The lowest energy per electron in the attractive Hubbard model on a chain with pentagons and five sites per cell

Spin-½ electrons move on an infinite one-dimensional lattice with sites A, B, C, D and E in each cell. Each cell's bonds, with the far end's cell offset in brackets, are of four types:
  α: A–B
  β: B–D, B–E
  γ: C–E, C–D(1)
  δ: D–D(1), E–E(1)
Coordination numbers are 1 for A, 3 for B, 2 for C, and 4 for D and E.

  H = −Σ_bonds t T_ij + Σ_sites U d_i,

with T_ij = Σ_σ (c†_iσ c_jσ + h.c.), n_i = n_i↑ + n_i↓ and d_i = n_i↑ n_i↓. Here t = 1 and U = −4. What is the least x = x_c for which H + xN ≥ 0 at every electron number N? Then −x_c is the infimum of the energy per electron.

Bounds are rounded outwards (lower ones down, upper ones up), and Lanczos's values of Δ up. Percentages come from the printed bounds.

A lower bound on x_c. A pair of energy Δ shows that x_c ≥ −Δ/2. At wave number k the one-electron levels solve ε⁵ + (4 cos k)ε⁴ − (3 − 2 cos 2k)ε³ − (12 cos k)ε² + (2 − 2 cos k − 2 cos 2k)ε + 4 cos k = 0. Apply c†_B↑ c†_B↓ + c†_C↑ c†_C↓ + 2 c†_D↑ c†_D↓ + 2 c†_E↑ c†_E↓, summed over the cells R with phase exp(ikR) at k = 0, to the empty lattice. Lanczos's recursion from this state has the diagonal elements −4, 0, −4156/3499, ≈−0.30169, ≈−0.37923 and squared couplings 13.8, 3499/345, ≈11.154, ≈8.4174. Numbers marked ≈ are rounded from exact fractions, which the later steps use. Two vectors give Δ = −2 − √(4 + 13.8) ≤ −6.2190, and further ones −6.7792, −7.0139 and −7.0857.
A larger basis has every configuration, up to translation, that H reaches in a few steps from a pair within one site. With 143 of them, the lowest Δ is about −7.100 at k = 0, −7.019 at π/6, −6.792 at π/3, −6.472 at π/2, −6.152 at 2π/3, −5.935 at 5π/6 and −5.864 at π. At k = 0 the proved bounds are:
steps | configurations | x_c is at least
1 | 19 | 3.1137
2 | 51 | 3.4122
3 | 95 | 3.5192
4 | 143 | 3.5500
6 | 243 | 3.5615
9 | 393 | 3.5626
12 | 543 | 3.5627
One electron at k = 0 has energy at most −3.2813, so x_c ≥ 3.2813, which is no better.

An upper bound. Spread the terms of one cell of H + xN over equivalent places in a cluster operator h, or in several (I, II, …). The whole is then a positive sum of symmetric copies of these, so if the empty state is lowest in each, it is an exact ground state. The table has the least x for which this was proved, with each type of term's total shared equally and with the shares optimized. In equal sharing, each of several clusters counts once for every symmetric copy that it has per cell. The equivalent sites are D ~ E. Sites are named by position, so B1 is site B of cell 1.
row | sites | bonds | equal weights | optimized | excess over 3.5627 | seconds
(a) | A0 B0; B0 D0; C0 E0; D0 D1 | 1α; 1β; 1γ; 1δ | 5.124 | 4.355 | 22% | 0.1
(b) | A0 B0 D0; C0 D0 D1 | 1α 1β; 1γ 1δ | 4.831 | 4.231 | 19% | 0.2
(c) | A0 B0 C0 E0; B0 D0 E0 D1 | 1α 1β 1γ; 2β 1δ | 5.276 | 4.116 | 16% | 0.2
(d) | A0 B0 C0 E0; C0 D0 E0 D1 | 1α 1β 1γ; 2γ 1δ | 5.276 | 4.143 | 16% | 0.2
(e) | A0 B0 C0 D0 D1 | 1α 1β 1γ 1δ | 4.110 | 4.110 | 15% | <0.1
(f) | C0 A1 B1 D1 D2 | 1α 1β 1γ 1δ | 4.368 | 4.080 | 15% | <0.1
(g) | A0 B0 C0 D0 E0 D1 | 1α 2β 2γ 1δ | 4.497 | 3.963 | 11% | 0.3
(h) | C0 E0 A1 B1 C1 D1 E1 | 1α 2β 3γ 1δ | 4.575 | 3.929 | 10% | 1
(i) | C0 D0 A1 B1 D1 E1 D2 | 1α 2β 1γ 2δ | 5.136 | 3.850 | 8.1% | 0.7

Row (a), with sites numbered from 1 as listed, has bonds α 12 in I, β 12 in II, γ 12 in III and δ 12 in IV. At x = 4.36, take
  h on I = −T_12 − 4 d_1 + 0.022 d_2 + 4.36 n_1 + 0.231 n_2.
  h on II = −2 T_12 − 4.022 d_1 + 0.178 d_2 + 4.129 n_1 + 1.111 n_2.
  h on III = −2 T_12 − 4 d_1 + 0.401 d_2 + 4.36 n_1 + 0.921 n_2.
  h on IV = −2 T_12 − 8.579(d_1 + d_2)/2 + 6.688(n_1 + n_2)/2.
With 1, 2, … electrons the lowest levels are all positive: about 0.002, 0.004, 3.90, 5.20 on I; 0.11, 0.006, 3.85, 6.64 on II; 0.003, 0.007, 4.06, 6.96 on III; 1.34, 0.005, 3.74, 4.80 on IV. So x_c ≤ 4.36. The table's 4.355 has a separate certificate, not shown, with less rounded coefficients.

Row (b) has bonds α 12, β 23 in I and γ 13, δ 23 in II. At x = 4.24, take
  h on I = −T_12 − 2 T_23 − 4 d_1 − 4 d_2 + 0.658 d_3 + 4.24 n_1 + 4.24 n_2 + 1.008 n_3.
  h on II = −2 T_13 − 2 T_23 − 4 d_1 − 0.819 d_2 − 7.839 d_3 + 4.24 n_1 + 1.661 n_2 + 5.811 n_3.
The levels are all positive: about 0.007, 0.02, 3.17, 4.32, 8.44, 11.63 on I; 0.67, 0.01, 2.46, 3.67, 8.37, 10.77 on II. So x_c ≤ 4.24. The table's 4.231 has a separate certificate.

Row (f) has bonds α 23, β 34, γ 14, δ 45. At x = 4.08, take
  h = −T_23 − 2 T_34 − 2 T_14 − 2 T_45 − 4 d_2 − 4 d_3 − 4 d_1 − 7.271 d_4 − 0.729 d_5 + 4.08 n_2 + 4.08 n_3 + 4.08 n_1 + 6.454 n_4 + 1.706 n_5.
The levels are all positive: about 0.57, 0.001, 2.06, 3.08, 5.64, 6.69, 10.09, 11.42, 17.41, 20.80. So x_c ≤ 4.08.

Row (g) has bonds α 12, β 24 25, γ 35 36, δ 46. At x = 3.97, take
  h = −T_12 − 1.439 T_24 − 0.561 T_25 − 0.607 T_35 − 1.393 T_36 − 2 T_46 − 4 d_1 − 4 d_2 − 4 d_3 − 4.345 d_4 + 0.366 d_5 − 4.021 d_6 + 3.97 n_1 + 3.97 n_2 + 3.97 n_3 + 3.948 n_4 + 0.253 n_5 + 3.739 n_6.
The levels are all positive: about 0.005, 0.01, 0.27, 0.75, 2.90, 3.61, 6.38, 7.59, 10.89, 12.79, 17.18, 19.70. So x_c ≤ 3.97. The table's 3.963 has a separate certificate.

Row (i) is best, and equal weights reach only 4.11. Result: 3.5627 ≤ x_c ≤ 3.85. So no larger complex can lie more than 0.2873 per electron below the best of the trial states. The upper bound comes from row (i), by a separate certificate that is not shown.